Ground state of 5 logarithmic charges on the half-line x > −6 beside 2 fixed charges

5 classical unit charges move on the half-line x > −6, with the pair energy −ln|x − x′|. Each also has the energy U(x) = (1/2)x − (3/2) ln|x + 6| − 2 ln|x|, from a uniform field, a charge 3/2 fixed at −6 and a charge 2 fixed at 0. Find the lowest energy E₀, and how many charges lie on each side of 0.

Bounds, including the cost of any other n, are rounded outwards (lower ones down, upper ones up). Gaps come from the printed bounds.

With the order fixed, and the number n of charges left of 0, every term is convex, so the energy lies above its tangent plane and a stationary point is that sector's minimum. Following Stieltjes, let y = Π(x − x_i). The force on x_i from the other mobile charges is y″/(2y′), and must equal U′ = 1/2 − (3/2)/(x + 6) − 2/x. So (x² + 6x)y″ + (−x² + x + 24)y′ vanishes at all 5 zeros of y, and is a multiple of y. The leading power fixes the factor as −5x + λ, with λ still free.

Moving −5xy to the left leaves a tridiagonal eigenvalue problem for λ:
1 ↦ 5x
x ↦ 4x² + x + 24
x² ↦ 3x³ + 4x² + 60x
x³ ↦ 2x⁴ + 9x³ + 108x²
x⁴ ↦ x⁵ + 16x⁴ + 168x³
x⁵ ↦ 25x⁵ + 240x⁴
The leading minors of λ minus this matrix, by the three-term recursion, are
λ
λ² − λ − 120
λ³ − 5λ² − 356λ + 480
λ⁴ − 14λ³ − 635λ² + 4008λ + 34560
λ⁵ − 30λ⁴ − 747λ³ + 15848λ² + 90048λ − 714240
λ⁶ − 55λ⁵ − 237λ⁴ + 37883λ³ − 153752λ² − 3927360λ + 9561600

The last has 6 real roots. Each gives a y with a different n, as isolating its zeros in interval arithmetic shows, so every sector is covered. Σx and E use the unrounded zeros.
λ | Σx | zeros | n | E, at least
−23.159 | 48.159 | 1.998, 4.608, 8.216, 13.131, 20.206 | 0 | −36.0078
−9.964 | 34.964 | −4.788, 3.01, 6.611, 11.526, 18.604 | 1 | −41.4912
2.341 | 22.659 | −5.148, −3.632, 4.749, 9.777, 16.914 | 2 | −43.638126
14.651 | 10.349 | −5.336, −4.214, −2.598, 7.565, 14.931 | 3 | −42.7471
28.031 | −3.031 | −5.461, −4.568, −3.325, −1.826, 12.151 | 4 | −38.7581
43.099 | −18.099 | −5.555, −4.822, −3.811, −2.596, −1.314 | 5 | −31.3150
Each sector attains its E, so −43.638126 ≤ E₀ ≤ −43.638125, with n = 2. Any other n costs at least 0.89 more. For n = 2, y ≈ x⁵ − 22.66x⁴ + 34.75x³ + 1192x² − 1432x − 14685.

Cluster bounds, for comparison. Averaging over all subsets of m charges, E is 20/(m(m − 1)) times the mean energy of a subset in the weaker field tU, with t = (m − 1)/4. The same equation gives a subset's minimum. The last column is the gap per pair, relative to the unit coupling.
m | t | best positions | minimum | factor | lower bound | gap
2 | 1/4 | −4.716, 11.681 | −5.10186 | 10 | −51.019 | 74%
3 | 1/2 | −4.766, 5.384, 15.368 | −13.87987 | 10/3 | −46.267 | 26%
4 | 3/4 | −5.166, −3.352, 6.736, 15.126 | −26.83236 | 5/3 | −44.721 | 11%